Raising a lower bound a few operators at a time: 8 electrons in 7 orbitals of the molecule CB=C=S

The molecule C₂H₃BS (SMILES CB=C=S, with its heavy atoms numbered from the left). Its heavy atoms lie along y. Bond lengths in Å: B–C3 1.37; C3–S 1.60. We keep 8 electrons in 7 atom-centred combinations of RHF/6-31G orbitals, and freeze the other 28. They are 1 = s(S), 2 = pz(C3), 3 = pz(S), 4 = px(B), 5 = px(C3), 6 = px(S), 7 = pz(B).

Let a_p and b_p remove an up and a down electron from orbital p, and E_pq = a_p†a_q + b_p†b_q. Then H = Σ h_pq E_pq + ½ Σ (pq|rs) (E_pq E_rs − δ_qr E_ps) is defined by these rounded integrals, with h_pq = h_qp and (pq|rs) = (qp|rs) = (rs|pq). Any others are set to zero. That can drop small repulsion integrals, apart from their mean field, which we add to h. With that and the rounding, this H is only a model of the active space. Energies are in millihartree.
h11 = −3207, h22 = −2582, h33 = −2843, h44 = −1652, h55 = −2568, h66 = −2829, h77 = −1635, h23 = −84, h27 = −123, h37 = 18, h45 = −130, h46 = 7, h56 = −118
(11|11) = 563, (11|22) = 251, (11|33) = 473, (11|44) = 153, (11|55) = 249, (11|66) = 472, (11|77) = 151, (22|22) = 642, (22|33) = 287, (22|44) = 308, (22|55) = 572, (22|66) = 275, (22|77) = 313, (33|33) = 485, (33|44) = 167, (33|55) = 278, (33|66) = 428, (33|77) = 166, (44|44) = 504, (44|55) = 317, (44|66) = 166, (44|77) = 449, (55|55) = 637, (55|66) = 280, (55|77) = 305, (66|66) = 481, (66|77) = 164, (77|77) = 500
(12|12) = 2, (13|13) = 94, (15|15) = 2, (16|16) = 94, (23|23) = 4, (25|25) = 34, (27|27) = 5, (36|36) = 27, (45|45) = 6, (47|47) = 27, (56|56) = 3
(11|23) = −10, (11|27) = −3, (11|45) = −3, (11|46) = 3, (11|56) = −4, (22|23) = −11, (22|27) = −12, (22|45) = −12, (33|23) = −3, (33|27) = −4, (33|45) = −3, (33|46) = 2, (33|56) = 2, (44|23) = −4, (44|27) = −4, (44|45) = −3, (44|46) = 2, (44|56) = −3, (55|23) = −10, (55|27) = −11, (55|45) = −13, (55|56) = −2, (66|23) = −3, (66|27) = −3, (66|45) = −3, (66|46) = 3, (66|56) = 2, (77|23) = −4, (77|27) = −3, (77|45) = −4, (77|46) = 2, (77|56) = −3
(12|13) = −7, (15|16) = −6, (23|56) = 2, (25|36) = 3, (25|47) = 4, (27|45) = 4

E₀ is the lowest energy of this finite-basis H for 8 electrons with total spin 0. ⟨H⟩ is linear in the moments γ_pq = ⟨E_pq⟩ and Γ(pq|rs) = ⟨E_pq E_rs⟩ − δ_qr γ_ps, the spin-free one- and two-electron reduced density matrices (RDMs). As H is real, we can take the state to be real, with γ_pq = γ_qp and Γ(pq|rs) = Γ(rs|pq) = Γ(qp|sr). Minimizing ⟨H⟩ over all values of the moments that meet a chosen set of necessary conditions is a semidefinite program, and gives a lower bound (the variational 2-RDM method, or bootstrap).

Our operators are the excitations E_pq, the triplet excitations M_pq = √6 b_p†a_q, the singlet pairs S_pq = b_q a_p + b_p a_q, the triplet pairs T_pq = √6 a_q a_p, the hole pairs S† and T†, and c_p = √2 a_p and c†. The square roots only clear fractions. Averaging a state over all directions of its spin leaves γ and Γ unchanged, so we always do so, for trial states too. Then γ and Γ determine the averages of our operators' products. Normal ordering gives
⟨E_pq†E_rs⟩ = δ_pr γ_qs + Γ(qp|rs)
⟨M_pq†M_rs⟩ = 3δ_pr γ_qs − Γ(qp|rs) − 2Γ(qs|rp)
⟨S_pq†S_rs⟩ = Γ(pr|qs) + Γ(ps|qr)
⟨T_pq†T_rs⟩ = Γ(pr|qs) − Γ(ps|qr)
For holes, add 2δ_pq w_rs + 2δ_rs w_pq − δ_ps w_rq − δ_rq w_ps to each Γ(pq|rs), where w = δ − γ.

The N-representability conditions that we impose are:
- Sum rules, two for the number of electrons and one for the total spin: Σ γ_pp = 8, Σ_r Γ(pq|rr) = 7γ_pq and Σ_r Γ(pr|rq) = −2γ_pq.
- Box bounds: 0 ≤ γ_pp ≤ 2, 0 ≤ Γ(pp|qq) ≤ 4, and any other γ is within ±1 and Γ within ±2.
- ⟨A†A⟩ ≥ 0 for each single operator A above.
- The square O†O has ⟨O†O⟩ ≥ 0 for every real combination O of the operators in a chosen basis, so that their moment matrix ⟨A†B⟩ is positive semidefinite. It has a block for each type of operator, and the constant 1 counts as type E. Complete blocks give the P (S, T), Q (S†, T†) and G (E, M) conditions.

This H is small enough to diagonalize, so we do that first. To make a trial state, we take the main kets of the exact lowest state, and optimize and round their amplitudes. This trial state, which we don't normalize, gives an upper bound. In its kets, pq creates the singlet pair a_p†b_q† + a_q†b_p†, and pp creates a_p†b_p†.
ψ = 50|11 23 45 66⟩ + 43|11 23 55 66⟩ + 35|11 33 45 66⟩ + 33|11 33 55 66⟩ + 29|11 23 44 66⟩ + 25|11 22 45 66⟩ + 24|11 37 55 66⟩ + 20|11 22 55 66⟩ − 18|11 33 46 55⟩ + 18|11 37 45 66⟩ + 17|11 33 44 66⟩ + 16|11 22 44 66⟩ − 15|11 23 46 55⟩ + 10|11 33 44 56⟩ + 9|11 23 44 56⟩ + 9|11 27 55 66⟩ + 8|11 27 45 66⟩ + 7|11 37 44 66⟩ − 6|11 37 46 55⟩ − 5|11 22 46 55⟩ − 4|11 22 33 66⟩ − 3|11 22 33 56⟩ + 3|11 22 44 56⟩ − 3|11 27 33 56⟩ − 3|11 27 33 66⟩ + 3|11 27 44 66⟩ − 2|11 27 46 55⟩ − 2|11 33 56 77⟩ − 2|11 33 66 77⟩ + 2|11 37 44 56⟩ − |11 22 33 55⟩ + |11 22 37 56⟩ − |11 23 56 77⟩ − |11 27 33 46⟩ − |11 27 33 55⟩
Its energy is U ≈ −13104.223, and its correlation energy, counted from the determinant of its most occupied natural orbitals, is 61. The orbitals hold 2.00, 0.80, 1.09, 0.86, 1.22, 1.91 and 0.12 electrons. By the gap we mean U minus the lower bound, and by a gain or loss a rise or fall of the lower bound. We also solve with complete blocks beforehand, and use that bound and E₀ to judge our progress and decide when to stop.

We start from 99 operators, and add 6 by a quick search that, after each solve, takes the candidate with the highest estimated gain per operator. That gives this basis:
Complete blocks: c, c†
Block E: all but E17, E21, E24, E25, E26, E32, E36, E37, E42, E46, E47, E52, E57, E61, E62, E63, E67, E71, E73, E74, E75 and E76
Block M: M11, M13, M14, M15, M22, M27, M31, M33, M34, M35, M41, M43, M44, M45, M51, M53, M54, M55, M66, M72, M77
Block S: S11, S13, S14, S15, S22, S27, S33, S34, S35, S44, S45, S55, S66, S77
Block S†: S11†, S13†, S14†, S15†, S22†, S27†, S33†, S34†, S35†, S44†, S45†, S55†, S66†, S77†
Block T: T13, T14, T15, T27, T34, T35, T45
Block T†: T13†, T14†, T15†, T27†, T34†, T35†, T45†
The bound is then −13256.5.

At each step we look for single operators or small groups that would rule out the current minimizer, and shortlist them, mainly by cheap estimates that use ψ. We try each candidate by solving again, and keep the one that raises the bound most per operator. Those that we show or work through are picked afterwards: the winner, and a sample that favours large gains and violations. Choices are made before rounding, and ties or very near ties are broken arbitrarily. Gains, losses and computed bounds follow from the rounded gaps, so a very small gain or loss shows as zero. Moments, matrix entries, weights and other diagnostics are each rounded from unrounded values, so they can disagree in the last digits, or show as zero when small. Numbers are computed in floating point unless they are called proved. Proved bounds are rounded outwards, and the windows between them come from the printed numbers, as do percentages. By the minimizer we mean the optimal moments, taken near their analytic centre if they aren't unique.

The dual solution is a certificate: it writes ⟨H⟩ as the bound plus nonnegative terms, such as weighted squares. A term's slack is its value in ψ, so the slacks add up to the gap and show where the bound, or ψ, falls short. In a tight certificate, an operator's square can therefore have a large weight only if the operator nearly annihilates ψ. A certificate's split into squares isn't unique, so squares that we quote in different places can come from different splits. In tables, O combines the new operators, and perhaps some already in the basis, so that its square has a negative average at the minimizer.

Step 1. The gap is 152.3. We try 30 candidates, and show 10.
Slack in each block or other part of the certificate, leaving out any that rounds to zero: box bounds 23, single operators 13, E 59, M 3, S 3, S† 21, T 1, c 6, c† 23.
Terms with most slack, taking at most one from each block: the square of E22 + 0.78 E55 + 0.59 E77 − 1.5 + … with weight 107 has 38; the square of c3† + 0.93 c2† + 0.35 c7† with weight 77 has 22; the square of S33† + 0.63 S11† + 0.31 S22† + 0.2 S27† + … with weight 25 has 20.
The off-diagonal moments that lower the minimizer's energy most, relative to ψ, are γ56 = 0.52 (0.25 in ψ; coefficient −236 in ⟨H⟩, counting every term with this moment), γ27 = 0.53 (0.30 in ψ; coefficient −246 in ⟨H⟩) and Γ(13|31) = −1.28 (−1.09 in ψ; coefficient 94 in ⟨H⟩).
add | O | ⟨O†O⟩ | in ψ | gain
E25, E52, E63 | E63 + 0.7 E25 + 0.7 E52 | −5.3 | 0.38 | 24.8
E32 | E32 − 0.9 E33 + 0.6 E54 | −1.1 | 0.59 | 16.2
E46 | E65 + 0.8 E56 − 0.7 E45 + 0.7 E46 − 0.7 E54 | −0.59 | 1.3 | 1.7
M26 | M53 − 0.9 M26 | −3.9 | 3.9 | 0.5
M32, M65 | M32 − M65 | −5.8 | 0.70 | 11.7
M62 | M62 − 0.9 M35 | −6.3 | 1.3 | 4.6
M64 | M64 + 0.8 M55 + 0.6 M45 | −1.4 | 0.03 | 1.3
S26† | S26† + S35† | −1.7 | 0.69 | 3.5
T56 | T45 − 0.3 T56 | −0.24 | 0.065 | 4.0
T26† | T26† − 0.9 T35† | −3.7 | 0.36 | 10.3
We keep E32, which moves an electron from pz(C3) to pz(S). The operator E32 − 0.8 E33 takes an electron from the antibonding combination of pz(C3) and pz(S), φ2 − 0.8φ3 (where φ_p is orbital p), which holds only 0.12 electrons. So its square averages to only 0.31 in ψ, against 1.4 for E32 alone. The new certificate has E32 in the square of E22 + 0.68 E77 + 0.4 E32 − 0.19 E33 − 2.31 + …, with weight 97.

Step 2. The gap is 136.1. We try 30 candidates, and show 7.
The minimizer has Γ(45|46) = 0.29 (−0.09 in ψ; coefficient 0 in ⟨H⟩) and γ44 = 0.50 (0.86 in ψ). For A = M64, B = M55 and C = M45,
⟨A†A⟩ = 3γ44 − 2Γ(44|66) − Γ(46|64) = 0.50
⟨A†B⟩ = −2Γ(45|56) − Γ(46|55) = −1.34, ⟨B†B⟩ = 3γ55 − 3Γ(55|55) = 1.93
⟨A†C⟩ = −3Γ(45|46) = −0.88, ⟨B†C⟩ = −3Γ(45|55) = −0.99, ⟨C†C⟩ = 3γ55 − 2Γ(44|55) − Γ(45|54) = 2.05
So O = A + 0.7B + 0.5C has ⟨O†O⟩ = −1.5, against 0.03 in ψ.
Adding M64 gains 4.4.
Other candidates:
add | O | ⟨O†O⟩ | in ψ | gain
E46 | E54 − E65 + 0.9 E45 − 0.9 E46 − 0.8 E56 | −1.1 | 2.8 | 2.5
M26 | M26 − M53 | −4.4 | 4.6 | 0.5
S26† | S26† + S35† | −1.8 | 0.69 | 5.2
T37 | T27 − 0.6 T37 | −0.61 | 0.002 | 0.0
T56 | T45 − 0.4 T56 | −0.27 | 0.13 | 3.9
T26† | T26† − T35† | −3.9 | 0.48 | 11.6
We keep T26†, which puts a triplet pair into pz(C3) and px(S).

Step 3. The gap is 124.5. We try 33 candidates, and show 15.
(a) The minimizer has Γ(45|46) = 0.29 (−0.09 in ψ; coefficient 0 in ⟨H⟩), Γ(44|44) = 0.04 (0.22 in ψ), Γ(55|66) = 1.33 and Γ(56|65) = −0.16. For O = S44 − 0.4 S56,
⟨O†O⟩ = 2Γ(44|44) + 0.16[Γ(55|66) + Γ(56|65)] − 1.6Γ(45|46) = 0.08 + 0.19 − 0.46 = −0.19, against 0.78 in ψ.
Adding S56 gains 1.5.
(b) The minimizer has Γ(23|32) = −0.18 (0.62 in ψ; coefficient 4 in ⟨H⟩) and γ27 = 0.60 (0.30 in ψ; coefficient −246 in ⟨H⟩). For A = E37, B = E32 and C = E33,
⟨A†A⟩ = γ77 + Γ(37|73) = 0.25
⟨A†B⟩ = γ27 + Γ(23|37) = 0.44, ⟨B†B⟩ = γ22 + Γ(23|32) = 0.86
⟨A†C⟩ = γ37 + Γ(33|37) = −0.17, ⟨B†C⟩ = γ23 + Γ(23|33) = 1.16, ⟨C†C⟩ = γ33 + Γ(33|33) = 2.41
So O = A − 0.9B + 0.5C has ⟨O†O⟩ = −0.46, against 0.083 in ψ.
Adding E37 gains 6.3.
(c) The minimizer has Γ(25|36) = −2 (−0.02 in ψ; coefficient 6 in ⟨H⟩), γ22 = 1.03, γ55 = 1.02, Γ(22|66) = 1.58, Γ(26|35) = 0, Γ(26|62) = −0.55, Γ(33|55) = 1.55 and Γ(35|53) = −0.58. For O = M35 − M62,
⟨O†O⟩ = [3γ55 − 2Γ(33|55) − Γ(35|53)] + [3γ22 − 2Γ(22|66) − Γ(26|62)] + 2[2Γ(25|36) + Γ(26|35)] = 0.54 + 0.48 − 8.00 = −6.98, against 1.6 in ψ.
Adding M62 gains 4.4.
Gains from other candidates: E25 and E63 → 10.4; E36 → 0.0; E36 and E52 → 10.3; E63 → 0.0; M26 → 0.5; M46 → 3.1; M61 → 0.2; M64 → 4.6; M65 → 4.1; S23† and S56† → 5.1; T56 → 3.8; T56† → 3.9.
We keep E37, which moves an electron from pz(B) to pz(S). The operator E37 − 0.4 E32 takes an electron from the combination of orbitals φ7 − 0.4φ2, which holds only 0.010 electrons. So its square averages to only 0.017 in ψ, against 0.22 for E37 alone. The new certificate has E37 in the square of E32 − 0.96 E37 + 0.43 E23 − 0.89, with weight 24, and its cross terms with E37 supply −47 of the coefficient −246 of γ27 in ⟨H⟩.

Step 4. The gap is 118.2. We try 33 candidates, and show 9.
(a) The minimizer has Γ(44|55) = 0.37 (0.75 in ψ), Γ(45|56) = 0.71 (0.38 in ψ; coefficient 0 in ⟨H⟩), Γ(55|66) = 1.39 (2.29 in ψ), Γ(45|54) = 0.37, Γ(46|55) = −0.01 and Γ(56|65) = −0.23. For O = T45 − 0.4 T56,
⟨O†O⟩ = [Γ(44|55) − Γ(45|54)] + 0.16[Γ(55|66) − Γ(56|65)] − 0.8[Γ(45|56) − Γ(46|55)] = 0.00 + 0.26 − 0.58 = −0.32, against 0.13 in ψ.
Adding T56 gains 6.1.
(b) The minimizer has Γ(55|66) = 1.39 (2.29 in ψ) and Γ(56|65) = −0.23 (−1.11 in ψ; coefficient 3 in ⟨H⟩). For A = T56† and B = T45†,
⟨A†A⟩ = 6 − 3γ55 − 3γ66 + Γ(55|66) − Γ(56|65) = 0.07
⟨A†B⟩ = 3γ46 + Γ(45|56) − Γ(46|55) = 0.71, ⟨B†B⟩ = 6 − 3γ44 − 3γ55 + Γ(44|55) − Γ(45|54) = 1.31
So O = A − 0.5B has ⟨O†O⟩ = −0.31, against 0.003 in ψ.
Adding T56† gains 3.7.
(c) The minimizer has Γ(25|36) = −2 (−0.02 in ψ; coefficient 6 in ⟨H⟩), γ22 = 1.02, γ55 = 1.04, Γ(22|66) = 1.57, Γ(26|35) = 0, Γ(26|62) = −0.51, Γ(33|55) = 1.54 and Γ(35|53) = −0.58. For O = M35 − M62,
⟨O†O⟩ = [3γ55 − 2Γ(33|55) − Γ(35|53)] + [3γ22 − 2Γ(22|66) − Γ(26|62)] + 2[2Γ(25|36) + Γ(26|35)] = 0.62 + 0.43 − 8.00 = −6.95, against 1.6 in ψ.
Adding M62 gains 4.4.
Gains from other candidates: E25 and E63 → 10.3; E36 and E52 → 10.3; M37 → 5.8; T23 → 5.8; T46 → 0.6; T37† → 1.9.
We keep T56, which takes a triplet pair from px(C3) and px(S). The new certificate has T56 in the square of T45 − 0.25 T56, with weight 39.

Step 5. The gap is 112.1. We try 29 candidates, and show 7.
Terms with most slack: the square of E22 − 0.48 E27 + 0.38 E33 − 1.55 + … with weight 108 has 29; the square of S33† + 0.96 S11† + 0.52 S22† + 0.41 S27† + … with weight 13 has 16.
Off the diagonal, the energy is lowered most by γ56 = 0.60 (0.25 in ψ; coefficient −236 in ⟨H⟩), γ27 = 0.59 (0.30 in ψ; coefficient −246 in ⟨H⟩), Γ(13|31) = −1.44 (−1.09 in ψ; coefficient 94 in ⟨H⟩) and Γ(25|52) = −0.85 (−0.46 in ψ; coefficient 34 in ⟨H⟩).
The minimizer has Γ(25|36) = −2 (−0.02 in ψ; coefficient 6 in ⟨H⟩). For A = T23† and B = T56†,
⟨A†A⟩ = 6 − 3γ22 − 3γ33 + Γ(22|33) − Γ(23|32) = 0.06
⟨A†B⟩ = Γ(25|36) − Γ(26|35) = −2, ⟨B†B⟩ = 6 − 3γ55 − 3γ66 + Γ(55|66) − Γ(56|65) = 0.07
So O = A + B has ⟨O†O⟩ = −3.9, against 0.36 in ψ.
Adding T23† and T56† gains 3.6, and separately they gain 3.6 and 0.4.
Other candidates:
add | O | ⟨O†O⟩ | in ψ | gain
E36, E52 | E52 + 0.9 E36 | −3.1 | 1.0 | 10.3
M26 | M26 − M53 | −4.4 | 4.6 | 0.5
M62 | M35 − M62 | −6.9 | 1.6 | 4.4
M65 | M65 + 0.8 M55 + 0.5 M45 − 0.4 M22 | −1.5 | 0.34 | 9.6
T23† | T23† + 0.4 T27† | −0.26 | 0.20 | 3.6
T46† | T46† + 0.8 T45† | −0.69 | 0.004 | 4.6
We keep M65, which moves an electron from px(C3) to px(S) and flips its spin. The operator M65 + 0.3 M55 puts an electron into the combination of orbitals φ6 + 0.3φ5, which already holds 1.99 electrons. So its square averages to only 0.020 in ψ, against 0.20 for M65 alone. The new certificate has M65 in the square of M55 + 0.64 M65 + 0.49 M66 + 0.38 M44 + …, with weight 31.

Step 6. The gap is 102.5. We try 34 candidates, and show 12.
Slack by part: box bounds 12, single operators 6, E 45, M 8, S 3, S† 16, T 5, T† 2, c† 6.
(a) The minimizer has Γ(25|36) = −2 (−0.02 in ψ; coefficient 6 in ⟨H⟩), γ22 = 1.02, γ66 = 1.47, Γ(25|52) = −0.85 and Γ(36|63) = −1.06. For O = E52 + 0.9 E36,
⟨O†O⟩ = [γ22 + Γ(25|52)] + 0.81[γ66 + Γ(36|63)] + 1.8Γ(25|36) = 0.17 + 0.33 − 3.60 = −3.10, against 1.0 in ψ.
Adding E36 and E52 gains 10.4, though neither helps alone.
(b) The minimizer has γ33 = 1.44, Γ(22|66) = 1.54, Γ(26|35) = 0, Γ(26|62) = −0.57, Γ(33|55) = 1.53 and Γ(35|53) = −0.49. For O = M26 − M53,
⟨O†O⟩ = [3γ66 − 2Γ(22|66) − Γ(26|62)] + [3γ33 − 2Γ(33|55) − Γ(35|53)] + 2[2Γ(25|36) + Γ(26|35)] = 1.90 + 1.75 − 8.00 = −4.35, against 4.6 in ψ.
Adding M26 gains 0.5.
(c) The minimizer has Γ(66|66) = 0.94 (1.82 in ψ) and γ56 = 0.58 (0.25 in ψ; coefficient −236 in ⟨H⟩). For A = S66†, B = S56† and C = S55†,
⟨A†A⟩ = 4 − 4γ66 + 2Γ(66|66) = 0.01
⟨A†B⟩ = −2γ56 + 2Γ(56|66) = −0.28, ⟨B†B⟩ = 2 − γ55 − γ66 + Γ(55|66) + Γ(56|65) = 0.60
⟨A†C⟩ = 2Γ(56|56) = −0.06, ⟨B†C⟩ = −2γ56 + 2Γ(55|56) = −0.57, ⟨C†C⟩ = 4 − 4γ55 + 2Γ(55|55) = 0.73
So O = A + 0.7B + 0.5C has ⟨O†O⟩ = −0.36, against 0.029 in ψ.
Adding S56† gains 5.8.
Gains from other candidates: E25 → 0.0; E25 and E63 → 11.2; M56 → 4.5; M62 → 4.4; M64 → 1.5; T23 → 2.9; T46 → 3.7; T23† → 3.0; T46† and T56† → 4.4.
We keep S56†, which puts a singlet pair into px(C3) and px(S). The operator S56† + 0.3 S55† puts an electron into the combination of orbitals φ6 + 0.3φ5, which already holds 1.99 electrons. So its square averages to only 0.0073 in ψ, against 0.047 for S56† alone. The new certificate has S56† in the square of S66† + 0.92 S56† + 0.64 S55† + 0.21 S45† + …, with weight 18, and its cross terms with S56† supply −106 of the coefficient −236 of γ56 in ⟨H⟩.

Step 7. The gap is 96.7. We try 33 candidates, and show 10.
(a) The minimizer has Γ(25|36) = −2 (−0.02 in ψ; coefficient 6 in ⟨H⟩), γ33 = 1.38, γ55 = 1.04, Γ(25|52) = −0.83 and Γ(36|63) = −1.06. For O = E25 + E63,
⟨O†O⟩ = [γ55 + Γ(25|52)] + [γ33 + Γ(36|63)] + 2Γ(25|36) = 0.21 + 0.32 − 4.00 = −3.47, against 0.79 in ψ.
Adding E25 and E63 gains 11.7, and separately they gain 0.0 and 1.4.
(b) The minimizer has γ33 = 1.38 (1.09 in ψ) and γ22 = 1.00 (0.80 in ψ). For A = T23† and B = T27†,
⟨A†A⟩ = 6 − 3γ22 − 3γ33 + Γ(22|33) − Γ(23|32) = 0.06
⟨A†B⟩ = −3γ37 + Γ(22|37) − Γ(23|72) = −0.70, ⟨B†B⟩ = 6 − 3γ22 − 3γ77 + Γ(22|77) − Γ(27|72) = 1.62
So O = A + 0.4B has ⟨O†O⟩ = −0.24, against 0.20 in ψ.
Adding T23† gains 3.7.
Gains from other candidates: M26 → 0.6; M32 → 4.6; M56 → 2.7; M62 → 4.6; S23 → 3.6; S26 → 0.2; S36† → 4.6; T37† → 1.1.
We keep E25 and E63.

Step 8. The gap is 85.0. We try 29 candidates, and show 7.
add | O | ⟨O†O⟩ | in ψ | gain
E52 | E52 + 0.7 E25 − 0.7 E53 | −1.0 | 0.43 | 3.8
M32 | M32 − 0.9 M44 + 0.7 M45 | −1.6 | 0.89 | 4.7
M56 | M77 − 0.9 M66 − 0.8 M56 − 0.7 M72 | −1.0 | 0.85 | 1.8
S23 | S55 − 0.8 S23 + 0.7 S22 − 0.7 S45 | −1.5 | 0.55 | 5.6
S26† | S26† − S34† | −0.68 | 0.86 | 0.5
S36† | S36† − 0.5 S34† | −0.23 | 0.047 | 2.9
T37† | T37† + 0.8 T27† | −0.23 | 0.57 | 1.2
We keep S23, which takes a singlet pair from pz(C3) and pz(S). To see why S22 and S23 go together, note that S22|11 22 45 66⟩ = S23|11 23 45 66⟩. These kets have amplitudes 25 and 50 in ψ, so they cancel in S22 − 0.5 S23. Its square averages to 0.010 in ψ, against 0.30 for S22 alone. The new certificate has S23 in the square of S22 − 0.61 S23 − 0.58 S27 + 0.27 S33 + …, with weight 21.

Step 9. The gap is 79.4. We try 29 candidates.
Terms with most slack: the square of E22 − 0.61 E27 + 0.44 E33 − 1.33 + … with weight 54 has 17; the square of S11† + 0.74 S33† + 0.47 S27† + 0.44 S22† + … with weight 15 has 12.
Off the diagonal, the energy is lowered most by γ56 = 0.56 (0.25 in ψ; coefficient −236 in ⟨H⟩), γ27 = 0.58 (0.30 in ψ; coefficient −246 in ⟨H⟩), Γ(13|31) = −1.44 (−1.09 in ψ; coefficient 94 in ⟨H⟩) and Γ(25|52) = −0.82 (−0.46 in ψ; coefficient 34 in ⟨H⟩).
As a check, we then solve for each operator not yet in block E, with these gains: E17 → 0.0; E21 → 0.3; E24 → 0.1; E26 → 0.2; E36 → 0.4; E42 → 0.0; E46 → 3.3; E47 → 0.0; E52 → 1.7; E57 → 0.0; E61 → 0.0; E62 → 0.0; E67 → 0.0; E71 → 0.0; E73 → 4.4; E74 → 0.0; E75 → 0.0; E76 → 0.0.
And for each not yet in block M: M12 → 0.0; M16 → 0.0; M17 → 0.0; M21 → 0.1; M23 → 4.1; M24 → 0.0; M25 → 0.5; M26 → 0.0; M32 → 4.3; M36 → 0.6; M37 → 5.6; M42 → 0.0; M46 → 1.7; M47 → 0.0; M52 → 0.0; M56 → 2.0; M57 → 0.0; M61 → 0.0; M62 → 0.0; M63 → 0.2; M64 → 2.0; M67 → 0.0; M71 → 0.0; M73 → 2.0; M74 → 0.0; M75 → 0.0; M76 → 0.0.
The best of these is also the best of our candidates. We keep M37, which moves an electron from pz(B) to pz(S) and flips its spin. Since M37 takes an electron from the nearly empty pz(B), it nearly annihilates ψ, and its square averages to only 0.052 there. The new certificate has M37 in the square of M37 + 0.78 M22 + 0.56 M33 + 0.47 M77 + …, with weight 10, and its cross terms with M37 supply 34 of the coefficient 36 of γ37 in ⟨H⟩.

Step 10. The gap is 73.8. We try 30 candidates, and show 9.
(a) The minimizer has Γ(33|33) = 0.92 (0.36 in ψ) and Γ(25|43) = 0.02 (−0.38 in ψ; coefficient 0 in ⟨H⟩). For A = M33, B = M54 and C = M23,
⟨A†A⟩ = 3γ33 − 3Γ(33|33) = 1.58
⟨A†B⟩ = −Γ(33|45) − 2Γ(34|53) = −0.36, ⟨B†B⟩ = 3γ44 − 2Γ(44|55) − Γ(45|54) = 0.62
⟨A†C⟩ = −3Γ(23|33) = −1.48, ⟨B†C⟩ = −Γ(23|45) − 2Γ(25|43) = −0.52, ⟨C†C⟩ = 3γ33 − 2Γ(22|33) − Γ(23|32) = 1.93
So O = A + B + 0.9C has ⟨O†O⟩ = −0.56, against 1.4 in ψ.
Adding M23 gains 1.1.
(b) The minimizer has γ56 = 0.55 (0.25 in ψ; coefficient −236 in ⟨H⟩) and Γ(37|65) = −0.31 (0.05 in ψ; coefficient 0 in ⟨H⟩). For A = E65, B = E23, C = E66 and D = E73,
⟨A†A⟩ = γ55 + Γ(56|65) = 0.74
⟨A†B⟩ = Γ(23|56) = −0.07, ⟨B†B⟩ = γ33 + Γ(23|32) = 1.29
⟨A†C⟩ = γ56 + Γ(56|66) = 1.04, ⟨B†C⟩ = Γ(23|66) = 0.92, ⟨C†C⟩ = γ66 + Γ(66|66) = 2.47
⟨A†D⟩ = Γ(37|65) = −0.31, ⟨B†D⟩ = Γ(23|37) = −0.31, ⟨C†D⟩ = Γ(37|66) = 0.14, ⟨D†D⟩ = γ33 + Γ(37|73) = 1.17
So O = A + 0.6B − 0.6C + 0.5D has ⟨O†O⟩ = −0.19, against 0.72 in ψ.
Adding E73 gains 4.2.
Gains from other candidates: M25 → 0.5; M32 → 1.9; M32 and M64 → 2.6; S23† → 2.1; S24† → 0.0; T57† → 1.3; T67† → 1.1.
We keep E73, which moves an electron from pz(S) to pz(B). The operator E73 − 1.2 E72 takes an electron from the antibonding combination of pz(S) and pz(C3), φ3 − 1.2φ2, which holds only 0.12 electrons. So its square averages to only 0.33 in ψ, against 1.2 for E73 alone.

Step 11. The gap is 69.6. We try 29 candidates, and show 11.
(a) The minimizer has γ44 = 0.57 (0.86 in ψ) and γ56 = 0.55 (0.25 in ψ; coefficient −236 in ⟨H⟩). For A = M34, B = M35 and C = M36,
⟨A†A⟩ = 3γ44 − 2Γ(33|44) − Γ(34|43) = 0.28
⟨A†B⟩ = 3γ45 − 2Γ(33|45) − Γ(34|53) = 0.27, ⟨B†B⟩ = 3γ55 − 2Γ(33|55) − Γ(35|53) = 0.49
⟨A†C⟩ = 3γ46 − 2Γ(33|46) − Γ(34|63) = −0.41, ⟨B†C⟩ = 3γ56 − 2Γ(33|56) − Γ(35|63) = 0.60, ⟨C†C⟩ = 3γ66 − 2Γ(33|66) − Γ(36|63) = 1.53
So O = A − 0.9B + 0.5C has ⟨O†O⟩ = −0.38, against 0.36 in ψ.
Adding M36 gains 0.1.
(b) The minimizer has γ22 = 1.01 (0.80 in ψ) and Γ(23|32) = −0.12 (0.62 in ψ; coefficient 4 in ⟨H⟩). For A = S22†, B = S23† and C = S55†,
⟨A†A⟩ = 4 − 4γ22 + 2Γ(22|22) = 0.72
⟨A†B⟩ = −2γ23 + 2Γ(22|23) = −0.63, ⟨B†B⟩ = 2 − γ22 − γ33 + Γ(22|33) + Γ(23|32) = 0.71
⟨A†C⟩ = 2Γ(25|25) = −0.37, ⟨B†C⟩ = 2Γ(25|35) = −0.43, ⟨C†C⟩ = 4 − 4γ55 + 2Γ(55|55) = 0.76
So O = A + B + 0.8C has ⟨O†O⟩ = −0.62, against 0.72 in ψ.
Adding S23† gains 2.6.
Gains from other candidates: E46 → 0.9; M23 → 0.4; M25 → 0.4; M32 → 2.4; M32 and M64 → 3.5; M63 → 0.0; S26 → 0.2; S36† → 1.7; T57† → 0.7.
We keep S23†, which puts a singlet pair into pz(C3) and pz(S). Note that S22†|11 33 45 66⟩ = −S23†|11 23 45 66⟩. These kets have amplitudes 35 and 50 in ψ, so they cancel in S22† + 0.7 S23†. Its square averages to 0.38 in ψ, against 1.1 for S22† alone. The new certificate has S23† in the square of S22† + 0.89 S23† + 0.46 S27† + 0.41 S33† + …, with weight 10, and its cross terms with S23† supply −49 of the coefficient −168 of γ23 in ⟨H⟩.

Steps 12 to 21, showing only what we keep:
step | gap | add | O | ⟨O†O⟩ | in ψ | gain
12 | 67.0 | M32 | M32 − 0.9 M44 + 0.7 M45 | −1.2 | 0.89 | 3.0
13 | 64.0 | M73 | M77 − 0.9 M72 + 0.5 M55 + 0.3 M73 + 0.2 M45 | −0.21 | 0.37 | 3.4
14 | 60.6 | M56 | M27 − M56 − 0.9 M22 − 0.9 M66 | −1.2 | 1.7 | 3.3
15 | 57.3 | S36† | S36† + 0.4 S35† | −0.14 | 0.007 | 2.3
16 | 55.0 | M23 | M23 + M65 + 0.9 M33 + 0.7 M55 + 0.4 M73 | −1.4 | 0.41 | 2.0
17 | 53.0 | S25†, S26† | S36† + 0.7 S25† + 0.6 S26† | −0.38 | 0.21 | 3.9
18 | 49.1 | T23 | T27 + 0.3 T23 | −0.071 | 0.0006 | 2.0
19 | 47.1 | T25†, T36† | T36† + 0.7 T25† + 0.7 T26† − 0.6 T34† | −0.89 | 0.21 | 3.8
20 | 43.3 | T23†, T37† | T23† − 0.4 T37† | −0.20 | 0.032 | 3.5
21 | 39.8 | S57† | S25† + 0.7 S35† + 0.3 S57† | −0.10 | 0.14 | 1.4

Step 22. The gap is 38.4. We try 36 candidates, and show 6.
Terms with most slack: the square of E77 + 0.93 E44 − 0.61 E22 + 1.03 + … with weight 70 has 7; the square of S11† + 0.33 S33† + 0.21 S66† + 0.16 S22† + … with weight 73 has 4.0; the square of T45 − 0.29 T56 + … with weight 52 has 3.2.
Gains from some candidates: E26 → 0.1; E46 → 0.8; M46 → 0.2; M64 → 0.3; S56 → 1.0; T67† → 1.0.
A larger group can help where its members can't. So when progress is slow, we may also add many of a block's operators at once, and repeatedly drop those that the certificate needs least. Of the groups along the way that are small enough for one step (never over 14) and keep over 15% of the gain that the pruning starts with, we take the one that gains most per operator. Blocks that are hardly violated or lack fewer than four operators are left out. A dash means that the operators added gain too little to be worth pruning, or that pruning left no such group.
block | lowest eigenvalue if complete | missing operators | gain from all | group left by pruning | its gain | per operator
E | −0.24 | 17 | 6.5 | E52, E62, E67 | 1.6 | 0.53
M | −0.75 | 22 | 7.2 | M12, M17, M24, M25, M36, M42, M46, M52, M57, M62, M63, M64, M67, M75 | 5.8 | 0.41
S | −0.29 | 13 | 6.0 | S24, S47 | 3.2 | 1.6
S† | −0.14 | 8 | 1.2 | – | – | –
T | −0.22 | 12 | 2.9 | T25, T37, T47, T57 | 2.0 | 0.50
T† | −0.18 | 9 | 2.8 | T46†, T56†, T67† | 2.1 | 0.70
We keep S24 and S47.

Steps 23 and 24, showing only what we keep:
step | gap | add | O | ⟨O†O⟩ | in ψ | gain
23 | 35.2 | T67† | T26† − 0.7 T35† − 0.5 T67† | −0.13 | 0.11 | 1.0
24 | 34.2 | T57† | T26† − T35† − 0.3 T34† + 0.3 T57† | −0.092 | 0.19 | 0.9

At steps 11 and 23 we also tried adding many operators at once and pruning them, but got no better small group. With 29 operators added, the bound is −13137.5 and the gap is 33.3. We stop here to keep the program small.

Gains from completing one block: E → 6.0; M → 5.6; S → 2.8; S† → 1.0; T → 1.9; T† → 1.1.
Completing every block, which gives all of P, Q and G, would leave a gap of 19.26. Adding the T1 and T2 conditions as well, ⟨O†O + OO†⟩ ≥ 0 for every cubic O, would leave 4.80.

To see which of the first 18 choices still matter, we take each out of the final basis in turn:
operators | gain when added | loss if removed now
E32 | 16.2 | 13.6
T26† | 11.6 | 2.6
E37 | 6.3 | 2.0
T56 | 6.1 | 6.4
M65 | 9.6 | 6.0
S56† | 5.8 | 4.4
E25, E63 | 11.7 | 3.9
S23 | 5.6 | 3.2
M37 | 5.6 | 1.4
E73 | 4.2 | 3.1
S23† | 2.6 | 3.8
M32 | 3.0 | 2.7
M73 | 3.4 | 1.1
M56 | 3.3 | 0.3
S36† | 2.3 | 5.6
M23 | 2.0 | 0.7
S25†, S26† | 3.9 | 4.1
T23 | 2.0 | 4.1

The sum-of-squares certificate for the conditions that we chose, rounded to rational numbers and verified in exact arithmetic, proves E₀ ≥ −13137.6. These are some of its main squares:
weight | operator | slack
145 | E55 + 0.59 E22 − 0.49 E54 − 0.64 + … | 2.5
92 | E44 + 0.83 E77 − 0.58 E66 − 0.53 E33 + … | 3.3
86 | M22 + 0.83 M33 + 0.79 M77 + 0.77 M44 + … | 0.4
79 | E22 − 0.63 E27 + 0.42 E33 − 1.64 + … | 4.1
36 | T23† − 0.49 T37† − 0.09 T27† | 1.0
35 | M55 − 0.53 M54 + 0.52 M66 + 0.39 M65 + … | 1.0

With the trial state, we have proved −13137.6 ≤ E₀ ≤ −13104.2, a window of 33.4, or 55% of ψ's correlation energy. Our earlier diagonalization gave E₀ ≈ −13108.5, so the lower bound is off by 29.1 and the upper by 4.3.